Bound states of a network with seven attractive vertices and two leads

The wires are AB, AC, AH, BD, BE, CF, CG, FG of length 1; AE, DF, EH of length 2. Half-infinite leads start at B and C. A continuous ψ has the energy ∫ψ′² + Σαψ(vertex)², with α = −3/2 at D and E; α = −1 at B, C, F and G; α = −1/2 at H; α = 0 at A. Count the levels λ = −κ² below the continuum, and bound them.

Bounds on λ and κ are rounded outwards (lower ones down, upper ones up), and for the supersolution κ coth κℓ is rounded down and κ/sinh κℓ up. Percentages and factors come from the printed bounds, and are rounded up.

For given vertex values, named after the vertices, the least energy is approached with ψ linear on the wires and nearly constant on the leads:

7A²/2 + 2B² + 2C² + E²/2 + 3F²/2 + G² + H² − 2AB − 2AC − AE − 2AH − 2BD − 2BE − 2CF − 2CG − DF − EH − 2FG
= (G − C − F)² + (C − A − 2F)² − (7/2)(F + 4A/7 + D/7)² + (1/14)(D + 4A − 14B)² − 12(B − A/4 + E/12)² + (13/4)(A − 3E/13 − 4H/13)² + (16/39)(E − 57H/32)² − (39/64)H².

With three negative squares, there are exactly three negative levels.

Cutting every wire at its midpoint lowers all levels, and forcing ψ = 0 at a vertex's neighbours raises the lowest. Either way, each attractive vertex is left at the centre of a star, whose κ solves one equation.

vertex | cut star | pinned star
B, C | κ[1 + 3 tanh(κ/2)] = 1, κ ≤ 0.553 | unbound: Σ1/ℓ = 3 ≥ 1
D | κ[tanh(κ/2) + tanh(κ)] = 3/2, κ ≤ 1.133 | unbound: Σ1/ℓ = 3/2 ≥ 3/2
E | κ[tanh(κ/2) + 2 tanh(κ)] = 3/2, κ ≤ 0.845 | unbound: Σ1/ℓ = 2 ≥ 3/2
F | κ[2 tanh(κ/2) + tanh(κ)] = 1, κ ≤ 0.745 | unbound: Σ1/ℓ = 5/2 ≥ 1
G | κ[2 tanh(κ/2)] = 1, κ ≤ 1.044 | unbound: Σ1/ℓ = 2 ≥ 1
H | κ[tanh(κ/2) + tanh(κ)] = 1/2, κ ≤ 0.602 | unbound: Σ1/ℓ = 3/2 ≥ 1/2

So λ₁ ≥ −1.29. No pinned star binds, though the network does.

For given vertex values, the least energy plus κ²∫ψ² is a quadratic form. Its matrix Q has the diagonal α + κ×(leads) + Σκ coth κℓ and the off-diagonals −κ/sinh κℓ. At κ = 0.8, (κ coth κℓ, κ/sinh κℓ) is (1.204, 0.901) for ℓ = 1; (0.867, 0.337) for ℓ = 2. Rounded down and applied to (12, 22, 17, 50, 20, 25, 27, 12), Q gives

A: 4.479×12 − 0.901×(22 + 17 + 12) − 0.337×20 = 1.057
B: 3.412×22 − 0.901×(12 + 50 + 20) = 1.182
C: 3.412×17 − 0.901×(12 + 25 + 27) = 0.34
D: 0.571×50 − 0.901×22 − 0.337×25 = 0.303
E: 1.438×20 − 0.337×(12 + 12) − 0.901×22 = 0.85
F: 2.275×25 − 0.901×(17 + 27) − 0.337×50 = 0.381
G: 1.408×27 − 0.901×(17 + 25) = 0.174
H: 1.571×12 − 0.901×12 − 0.337×20 = 1.3

Such a positive vector with no negative row (a supersolution) makes Q positive semidefinite, so λ₁ ≥ −0.64. In general Q has one negative pivot for each level below −κ². Take the pivots from A to H.

At κ = 0.79 they are 4.46, 3.21, 3.20, 0.305, 0.845, 1.44, 0.150, 0.050, and at 0.789 the negative one is H's −0.042, so −0.6241 ≤ λ₁ ≤ −0.6225.
At κ = 0.517 they are 3.93, 2.55, 2.53, −0.108, 1.93, 2.02, 0.084, 0.023, and at 0.516 the negative ones are D's −0.11 and H's −0.018, so −0.2673 ≤ λ₂ ≤ −0.2662.
At κ = 0.217 they are 3.58, 1.99, 1.95, −0.458, 0.571, 1.18, −1.02, 0.0014, and at 0.216 the negative ones are D's −0.46, G's −1.0 and H's −0.0026, so −0.04709 ≤ λ₃ ≤ −0.04665.

Against those upper bounds, κ² of the deepest cut stars overstates the binding energies by at most a factor of 2.1, a factor of 4.1 and a factor of 16, and the supersolution, with κ set just above the numerical ground state's, overstates the first by at most 2.9%.

With R the inverse of the zero-energy form's matrix, changing one α by −1/Rᵥᵥ makes that form singular, and a level passes through zero.

vertex | α | Rᵥᵥ | the count becomes
A | 0 | −16/39 | 2 for α ≥ 39/16 ≈ 2.44
B | −1 | −5/78 | 2 for α ≥ 73/5
C | −1 | −25/39 | 2 for α ≥ 14/25 ≈ 0.560
D | −3/2 | −8 | 2 for α ≥ −11/8 ≈ −1.38
E | −3/2 | −36/13 | 2 for α ≥ −41/36 ≈ −1.14
F | −1 | −10/39 | 2 for α ≥ 29/10 ≈ 2.90
G | −1 | −40/39 | 2 for α ≥ −1/40 ≈ −0.0250
H | −1/2 | −64/39 | 2 for α ≥ 7/64 ≈ 0.109